Which of these steps are valid? Checking proposed lower bounds for the ¹S energy of Tc³³⁺

In Tc³³⁺, N = 10 electrons move around a fixed nucleus of charge Z = 43. In atomic units their nonrelativistic Hamiltonian is H = Σ h_i + Σ 1/r_ij, with h = −½∇² − Z/r and the second sum over the 45 pairs. We bound E, the lowest energy with total spin S = 0, orbital angular momentum L = 0 and even parity, in the continuum and not just in a basis set. H conserves those and the z components of S and L, so we fix them all. States and levels of H always mean those of this sector. Working is shown rounded, but the final bounds have been verified in interval arithmetic from the exact integrals. Bounds on E are rounded outwards, and other bounds may be too. Some working uses unrounded values, so its last digits may not match, and a number printed as zero may only be small.

Shells and pairs
The levels of h are −Z²/2n², which is −924.5 for the K shell (1s) and −231.125 for the L shell (2s and 2p). Call everything orthogonal to them external, or X. There h ≥ −Z²/18 = −102.7. The lowest occupation of the shells is K²L⁸, with a one-electron energy of −2Z² = −3698. Its only ¹S term comes from the configuration 1s² 2s² 2p⁶. Call it Φ. Here are the hydrogenic pair states, with the mean number of pairs that Φ has in each.
pair | number | ⟨r₁₂⟩ | ⟨1/r₁₂⟩
1s² ¹S | 1 | 0.05087 | 26.88
1s2s ¹S | 1 | 0.1435 | 9.968
1s2s ³S | 3 | 0.1456 | 8.081
1s2p ¹P° | 3 | 0.1188 | 11.17
1s2p ³P° | 9 | 0.1251 | 9.706
2s² ¹S | 1 | 0.1969 | 6.467
2s2p ¹P° | 3 | 0.1564 | 8.230
2s2p ³P° | 9 | 0.2071 | 5.711
2p² ¹S | 1 | 0.1589 | 9.322
2p² ³P | 9 | 0.1679 | 7.055
2p² ¹D | 5 | 0.1643 | 7.962
The pairs 2s² ¹S and 2p² ¹S have the same symmetry. The element between them is 0.04390 for r₁₂.

The upper bound
Summed over the pairs, the repulsion is 26.88 + 9.968 + 3·8.081 + 3·11.17 + 9·9.706 + 6.467 + 3·8.230 + 9·5.711 + 9.322 + 9·7.055 + 5·7.962 = 377.1, so the hydrogenic state has the energy −3320.9. With Z − q in place of Z in its orbitals, it has −2(Z² − q²) + 8.771(Z − q). That is least at q = 2.19, and gives E ≤ −3330.4. Hydrogenic orbitals with the separate charges 42.6 for 1s, 40.7 for 2s and 39 for 2p, made orthogonal in order of n, give E ≤ −3335.2.

A valid lower bound to start from
Bazley's inequality says that 1/r₁₂ ≥ Π(Π r₁₂ Π)⁻¹Π for any projector Π on pair states. For each pair we may choose Π according to where the other electrons are, since that commutes with everything that acts on the pair. Take Π to project on the KK, KL or LL pair states, whichever makes the number of K electrons 2. The resulting Hamiltonian conserves the occupation of the shells. With two K electrons, each pair within the K and L shells keeps a repulsion of 1/⟨r₁₂⟩. The exception is 2s² ¹S with 2p² ¹S, whose 2 × 2 matrix has to be inverted. That gives them 5.413 and 6.707, with −1.496 between them. All other pairs keep nothing.

Φ keeps a repulsion of 19.66 + 6.969 + 3·6.867 + 3·8.418 + 9·7.990 + 5.413 + 3·6.393 + 9·4.828 + 6.707 + 9·5.957 + 5·6.087 = 303.2, which gives an energy of −3394.8. Each other occupation that occurs in the sector has a floor under its energy.
occupation | one-electron energy ≥ | lowest term | repulsion kept | floor
K²L⁷X | −3569.6 | 1s² 2s² 2p⁵ ²P° | 246.3 | −3323.3
K²L⁶X² | −3441.2 | 1s² 2s² 2p⁴ ³P | 195.4 | −3245.8
Of the remaining occupations that symmetry doesn't rule out, K²L⁵X³ has the lowest floor, −3162.4.
So −3394.9 ≤ E ≤ −3335.2. Here, as exercises, are some proposals for other steps that a proof might take. We set them knowing the answers, and any of them may be wrong on purpose. An operator inequality has to hold in every state, so one test function can refute it, but only an argument can confirm it.

Proposal 1
Keep part of the repulsion in all the other pair states too. With ψ = 1s2p ³P°, V = 1/r₁₂ and Q = 1 − |ψ⟩⟨ψ|, use V ≥ 7.3|ψ⟩⟨ψ| + 0.4QVQ.
Check: Bazley's loss Δ = 9.706 − 1/0.1251 = 1.72 is a Schur complement: it is what the coupling QVψ costs when all of QVQ is there to resist it. With only 0.6 of QVQ left, the cost is Δ/0.6 = 2.86, and it is reached by f = [1 + c(r₁₂ − ⟨r₁₂⟩)]ψ with c = 1/(0.6⟨r₁₂⟩) = 13.3. So ψ can keep up to 6.847, and the step is false.

Proposal 2
By the Pauli principle, the pair state 2p² ¹S holds at most 5/4 pairs.
Check: Φ has 1. But pairs aren't fermions. That state is an equal sum over three pairs of spin orbitals, and each of those acts as a quasi-spin ½, up if it is full and down if it is empty. The number of pairs in the state is S₊S₋/3 = (S + M)(S − M + 1)/3. The most is at S = 3/2 and M = 1/2, which is 2p⁴ ¹S, with 2·2/3 = 4/3. So the step is false.

Proposal 3
The same floors, taken over all terms, show that the ground-state energy of Tc³⁴⁺ is at least −3220.6. One more electron has h ≥ −924.5, and its repulsion is positive, so E ≥ −4145.1.
Check: For each position of the last electron, the state is antisymmetric in the other nine, so their bound applies. So the step is valid. But it forgets the Pauli principle between the last electron and the others, and puts it in the full K shell, which costs (3/8)Z² = 693.375.

Proposal 4
Pay for the singularity with Hardy's inequality. For singlet pairs such as 2p² ¹S, use −½∇₁² − ½∇₂² ≥ 0.25/r₁₂².
Check: The pair's kinetic energy is that of its centre of mass, which can be as small as we like, plus −∇² in the relative position. A singlet's relative motion has even angular momentum, at least l = 0. Writing its radial function as y(log r)/√r turns ⟨−∇² − c/r²⟩ into ∫[y′² + ((l + ½)² − c)y²], and y can vary as slowly as we like. So the limit is c = 0.25, and the step is valid. That pair state alone wouldn't have told us, as its two sides are 462.25 and 41.8.

Proposal 5
Carry our bound over to the same term of Ba⁴⁶⁺ by scaling, which gives −3394.9·(56/43)² = −5758.0.
Check: With lengths in units of 1/Z, H/Z² is a fixed one-electron operator plus 1/Z times the repulsion. So E/Z² can only fall as Z rises, and a lower bound on it carries over to smaller charges only. A trial state for Ba⁴⁶⁺, with the charges 55.6 for 1s, 53.7 for 2s and 52 for 2p, made orthogonal in order of n, has the energy −5795.2. So the step is false.

Proposal 6
Use the screened 2p orbitals of charge 39, with projector p, in place of the hydrogenic ones. For l = 1, bound the one-electron operator by h ≥ −234.72p − 150(1 − p).
Check: In the screened orbital itself ⟨h⟩ = −229.12, so no harm shows there. But h couples it to other orbitals. Its squared overlap with the true 2p is [4·39·43/82²]⁵ = 0.9882. In the true orbital the left side is −231.12, and the right side is −234.72·0.9882 − 150·0.0118 = −233.72. To find a valid coefficient, note that h + 150 has one negative level with l = 1, and that the next level of h is −102.72. So the mean of its inverse in the screened orbital is at most G = −0.9882/81.12 + 0.0118/47.28 = −0.01193. Since that is negative, h + 150 ≥ p/G. Any coefficient of p up to −150 + 1/G = −233.83 is therefore valid, and so is the step.

Proposal 7
Raise the floor under external d electrons. Count the d orbitals χ with radial part r² exp(−10r) along with the K and L shells. Then every d orbital orthogonal to all of these has ⟨h⟩ ≥ −71.3.
Check: χ has the weight 0.798 in 3d, at −102.7, and 0.194 in 4d, at −57.8. The combination of those two that is orthogonal to χ has ⟨h⟩ = −(0.194·102.7 + 0.798·57.8)/0.992 = −66.6. In the other direction, an orbital orthogonal to χ has a weight of at most 1 − 0.798 in 3d, and the rest is at −57.8 or above. So ⟨h⟩ ≥ −66.9 is valid, and so is the step.